Ground-state bootstrap of a circuit of six Josephson junctions on three islands

Superconducting islands 1, 2 and 3 and the ground, 0, are joined by the junctions 1–0, 1–2 (flux phase π), 1–3 (flux phase π), 2–0, 2–3 (area 2) and 3–0. A junction of the default area, 1, has capacitance C and Josephson energy 3, in units of e²/2C. A further capacitance C joins each of 1–0, 2–0 and 3–0. H = 4nᵀc⁻¹n + V, where c is the capacitance matrix in units of C, nⱼ = −i ∂/∂φⱼ counts Cooper pairs, with no cut-off, and
  V = −3 cos φ₁ − 3 cos φ₂ − 3 cos φ₃ + 3 cos(φ₁ − φ₃) + 3 cos(φ₁ − φ₂) − 6 cos(φ₂ − φ₃).
Bound the ground energy E₀ on both sides.

Bounds, including derived ones, are rounded outwards (lower ones down, upper ones up). Gaps and growth factors come from the printed numbers.

Here c = [4, −1, −1; −1, 5, −2; −1, −2, 5], so the charging energy is (42n₁² + 28n₁n₂ + 28n₁n₃ + 38n₂² + 36n₂n₃ + 38n₃²)/35. The ground state is invariant under (φ₁, φ₂, φ₃) → (−φ₁, −φ₂, −φ₃) and (φ₂, φ₃) → (φ₃, φ₂). For an angle θ, write i[H, θ] = 2κm with [θ, m] = i, and V′ = i[m, V]. The stationarity of m sin tθ is the recursion 2κt⟨m cos tθ m⟩ = ⟨V′ sin tθ⟩ − ½κt³⟨cos tθ⟩. For instance, at t = 1:
  θ = φ₁: κ = 1.2, m = (3n₁ + n₂ + n₃)/3, V′ = 3 sin φ₁ + sin φ₂ + sin φ₃ − 2 sin(φ₁ − φ₃) − 2 sin(φ₁ − φ₂)
    ⟨m cos θ m⟩ = (15 − 6⟨cos φ₁⟩ − 10⟨cos φ₂⟩ − 10⟨cos φ₃⟩ − 15⟨cos 2φ₁⟩ − 5⟨cos(φ₁ + φ₂)⟩ − 5⟨cos(φ₁ + φ₃)⟩ + 5⟨cos(φ₁ − φ₃)⟩ + 5⟨cos(φ₁ − φ₂)⟩ + 10⟨cos(2φ₁ − φ₃)⟩ + 10⟨cos(2φ₁ − φ₂)⟩)/24
  θ = φ₁ − φ₃: κ = 52/35, m = (7n₁ − n₂ − 6n₃)/13, V′ = (21 sin φ₁ − 3 sin φ₂ − 18 sin φ₃ − 39 sin(φ₁ − φ₃) − 24 sin(φ₁ − φ₂) + 30 sin(φ₂ − φ₃))/13
    ⟨m cos θ m⟩ = (−1365 + 630⟨cos φ₁⟩ + 735⟨cos φ₃⟩ − 676⟨cos(φ₁ − φ₃)⟩ + 1050⟨cos(φ₁ − φ₂)⟩ − 840⟨cos(φ₂ − φ₃)⟩ − 735⟨cos(2φ₁ − φ₃)⟩ + 105⟨cos(φ₁ + φ₂ − φ₃)⟩ − 630⟨cos(φ₁ − 2φ₃)⟩ − 105⟨cos(φ₁ − φ₂ − φ₃)⟩ + 1365⟨cos(2φ₁ − 2φ₃)⟩ + 840⟨cos(2φ₁ − φ₂ − φ₃)⟩ − 1050⟨cos(φ₁ + φ₂ − 2φ₃)⟩)/2704

For a real periodic F, H is the local energy ε = (H exp F)/exp F plus a positive form in the operators ∂ⱼ − ∂ⱼF. Take
  F = 0.46 cos φ₁ + 0.77 cos φ₂ + 0.77 cos φ₃ − 0.67 cos(φ₁ − φ₃) − 0.67 cos(φ₁ − φ₂) + 1.24 cos(φ₂ − φ₃)
  ∂₁F = −0.46 sin φ₁ + 0.67 sin(φ₁ − φ₃) + 0.67 sin(φ₁ − φ₂)
  ∂₂F = −0.77 sin φ₂ − 0.67 sin(φ₁ − φ₂) − 1.24 sin(φ₂ − φ₃)
  ∂₃F = −0.77 sin φ₃ − 0.67 sin(φ₁ − φ₃) + 1.24 sin(φ₂ − φ₃)
  ε = (−810686 − 609168 cos φ₁ − 862064 cos φ₂ − 862064 cos φ₃ + 44436 cos 2φ₁ + 49588 cos(φ₁ + φ₂) + 49588 cos(φ₁ + φ₃) + 818172 cos(φ₁ − φ₃) + 818172 cos(φ₁ − φ₂) + 112651 cos 2φ₂ + 106722 cos(φ₂ + φ₃) − 1854370 cos(φ₂ − φ₃) + 112651 cos 2φ₃ − 86296 cos(2φ₁ − φ₃) − 86296 cos(2φ₁ − φ₂) + 20636 cos(φ₁ + φ₂ − φ₃) − 123816 cos(φ₁ − 2φ₃) + 20636 cos(φ₁ − φ₂ + φ₃) − 41272 cos(φ₁ − φ₂ − φ₃) − 123816 cos(φ₁ − 2φ₂) + 190960 cos(2φ₂ − φ₃) + 190960 cos(φ₂ − 2φ₃) + 116714 cos(2φ₁ − 2φ₃) + 143648 cos(2φ₁ − φ₂ − φ₃) + 116714 cos(2φ₁ − 2φ₂) − 166160 cos(φ₁ + φ₂ − 2φ₃) − 166160 cos(φ₁ − 2φ₂ + φ₃) + 307520 cos(2φ₂ − 2φ₃))/350000
A sum of squares proves ε ≥ −10.89, so E₀ ≥ −10.89.

At level L, an operator O combines products of up to L of V's exponentials, and of up to L − 1 with one nⱼ. Every state has ⟨O†O⟩ ≥ 0, and the ground state is stationary and has ⟨O†[H, O]⟩ ≥ 0 too. The least and greatest ⟨H⟩ that they allow bound E₀, by exactly checked semidefinite duals. The gap is from the lower bound to the best trial energy, relative to the zero-point energy, E₀ − min V ≈ 4.51.

L | operators | lower, from ⟨O†O⟩ alone | lower | upper | gap | seconds
1 | 16 | −10.92 | −10.83 | none | 0.075 | 0.1
2 | 94 | −10.514 | −10.4984 | −9.58 | 0.0012 | 7

Trial states give E₀ ≤ −9.00 (a product state) and E₀ ≤ −10.4930 (all |nⱼ| ≤ 9). With constraints left out at level 2:

restriction | lower | distance from the best trial energy grows by
only multiples of one term's angle | −10.504 | ×2.0
⟨O†[H, O]⟩ ≥ 0 only at level 1, stationarity kept | −10.513 | ×3.7
no product of two exponentials | −10.527 | ×6.3
no new operator uses φ₁ | −10.5026 | ×1.8
no new operator uses φ₂ or φ₃ | −10.518 | ×4.6

The constraints bound other means too. The last two columns are uncertified.

mean of | certified at level 2, with ⟨H⟩ ≤ the trial energy | an optimum of ⟨O†O⟩ ≥ 0 at level 1 | product state
cos φ₁ | [−0.562, −0.548] | −0.43 | −0.74
cos(φ₁ − φ₂) | [−0.743, −0.732] | −0.71 | −0.66
cos φ₂ | [0.7773, 0.7827] | 0.75 | 0.89
cos(φ₂ − φ₃) | [0.8701, 0.8713] | 0.87 | 0.79
n₁² | [0.475, 0.502] | 0.37 | 0.41
n₁n₂ | [−0.294, −0.281] | −0.23 | 0 within 10⁻⁴
n₃² | [1.2211, 1.2292] | 1.06 | 1.04

The mean of −3 cos φ₁ is provably positive, so that term is frustrated. O = −sin φ₁ + 0.9 sin φ₂ + 0.9 sin φ₃ − 0.5 sin(φ₁ − φ₃) − 0.5 sin(φ₁ − φ₂) has zero mean, ⟨O[H, O]⟩ ≤ 3.816 and ⟨O²⟩ ≥ 3.313, so E₁ − E₀ ≤ 1.152 (diagonalization gives 1.022). With a flux phase of π on junction 2–3 instead, level 2 and a trial state put E₀ in [−6.0858, −6.0805], higher by at least 4.40.